Tangent bounds for a 2D quantum dot with 16 electrons (9 up, 7 down) at coupling 8

In the 2D continuum and in oscillator units, 16 electrons (9 up, 7 down) have H = Σ (pᵢ² + rᵢ²)/2 + Σ 8/rᵢⱼ, with 120 pairs. Bound the lowest energy E.

Final and intermediate bounds are rounded outwards (lower ones down, upper ones up), with their coefficients rounded in the safe direction. Gaps come from the printed bounds.

1. No repulsion. The shells hold 1, 2, 3, 3 up and 1, 2, 3, 1 down, with 28 quanta in all, so E ≥ 28 + 16 = 44.

2. One tangent. 1/r is convex in r², so 1/r ≥ 3/(2d) − r²/(2d³) for any d > 0, which leaves a solvable oscillator. The sum of rᵢⱼ² is the particle number times the sum of squared distances from the centre of mass, so only the relative modes soften, to a frequency Ω. Here Ω² = 1 − 128/d³ and the constant is 1440/d. Filling shells, the relative modes give at least 43Ω. At and near the optimized d:
d = 5.1: Ω = √(1 − 128/5.1³) ≥ 0.1872 and E ≥ 1 + 43·0.1872 + 1440/5.1 ≥ 291.4
d = 6.4: Ω = √(1 − 128/6.4³) ≥ 0.7153 and E ≥ 1 + 43·0.7153 + 1440/6.4 ≥ 256.7

3. A determinant. Fill the unit oscillator's orbitals, labelled by right and left circular quanta: (0,0) (1,0) (0,1) (2,0) (1,1) (0,2) (3,0) (2,1) (0,3) for spin up; (0,0) (1,0) (0,1) (2,0) (1,1) (0,2) (3,0) for spin down. The pair distribution follows from the form factors ⟨a|e^(ik·r)|b⟩, quoted without e^(−x/2), where x = k²/2. Each mode contributes the Laguerre polynomial Lₙ(y) on the diagonal, and the squared modulus (m!/n!)y^(n−m)[Lₘ^(n−m)(y)]² between m < n quanta, with y = x/2.
The diagonal form factors sum to 16 − 14x + 11x²/4 − x³/8, whose square is 256 − 448x + 284x² − 81x³ + 177x⁴/16 − 11x⁵/16 + x⁶/64.
Exchange removes the sum of all squared moduli, 9 + 27x²/4 − 2x³ + 151x⁴/192 − 19x⁵/192 + 25x⁶/2304 (spin up) and 7 + 19x²/4 − x³ + 47x⁴/192 + x⁵/192 + x⁶/2304 (spin down).
Halving the rest, Σ⟨e^(ik·rᵢⱼ)⟩ = (120 − 224x + 545x²/4 − 39x³ + 321x⁴/64 − 19x⁵/64 + 5x⁶/2304)e^(−x). By Fourier transformation, xʲe^(−x) adds to ⟨rˢ⟩ the Gaussian's value times (−s/2)(1 − s/2)…(j − 1 − s/2).
In Σ⟨1/rᵢⱼ⟩ the powers of x count as 1, 1/2, 3/4, 15/8, … times √(π/2), which gives (120 − 112 + 1635/16 − 585/8 + 33705/1024 − 17955/2048 + 5775/16384)·√(π/2) ≤ 77.158.
No particle can lose a quantum, so the centre of mass is in its ground state, and the relative motion has the oscillator energy 28 + 15 = 43, half of it kinetic.

4. The upper bound. Stretching only the relative coordinates by t gives ⟨H⟩ ≤ 1 + 43/(2t²) + 43t²/2 + 617.27/t. At t = 2.45, E ≤ 385.6.

Result: 291.4 ≤ E ≤ 385.6. The gap is 27.6% of the trial energy's rise above step 1, 341.6. The trial state's pairs have an rms distance of 2.45·√(16·43/120) ≈ 5.87 and a mean 1/r of 0.262, where step 2's tangent at d = 5.1 credits them with 0.164.

The single tangent and the same determinant at other couplings, with gaps relative to the upper bound's rise above 44:
Coupling 1.6: 111.33 ≤ 1 + 43·√(1 − 25.6/3.3³) + 288/3.3 ≤ E ≤ 1 + (43/2)(1.52² + 1/1.52²) + 123.4528/1.52 ≤ 141.20, a gap of 30.7%
Coupling 4.8: 210.85 ≤ 1 + 43·√(1 − 76.8/4.4³) + 864/4.4 ≤ E ≤ 1 + (43/2)(2.1² + 1/2.1²) + 370.3584/2.1 ≤ 277.06, a gap of 28.4%
Coupling 12: 379.0 ≤ 1 + 43·√(1 − 192/5.82³) + 2160/5.82 ≤ E ≤ 1 + (43/2)(2.8² + 1/2.8²) + 925.896/2.8 ≤ 503.0, a gap of 27.0%
Coupling 20: 529.6 ≤ 1 + 43·√(1 − 320/6.9³) + 3600/6.9 ≤ E ≤ 1 + (43/2)(3.3² + 1/3.3²) + 1543.16/3.3 ≤ 704.8, a gap of 26.5%
Coupling 40: 838.1 ≤ 1 + 43·√(1 − 640/8.63³) + 7200/8.63 ≤ E ≤ 1 + (43/2)(4.2² + 1/4.2²) + 3086.32/4.2 ≤ 1116.4, a gap of 26.0%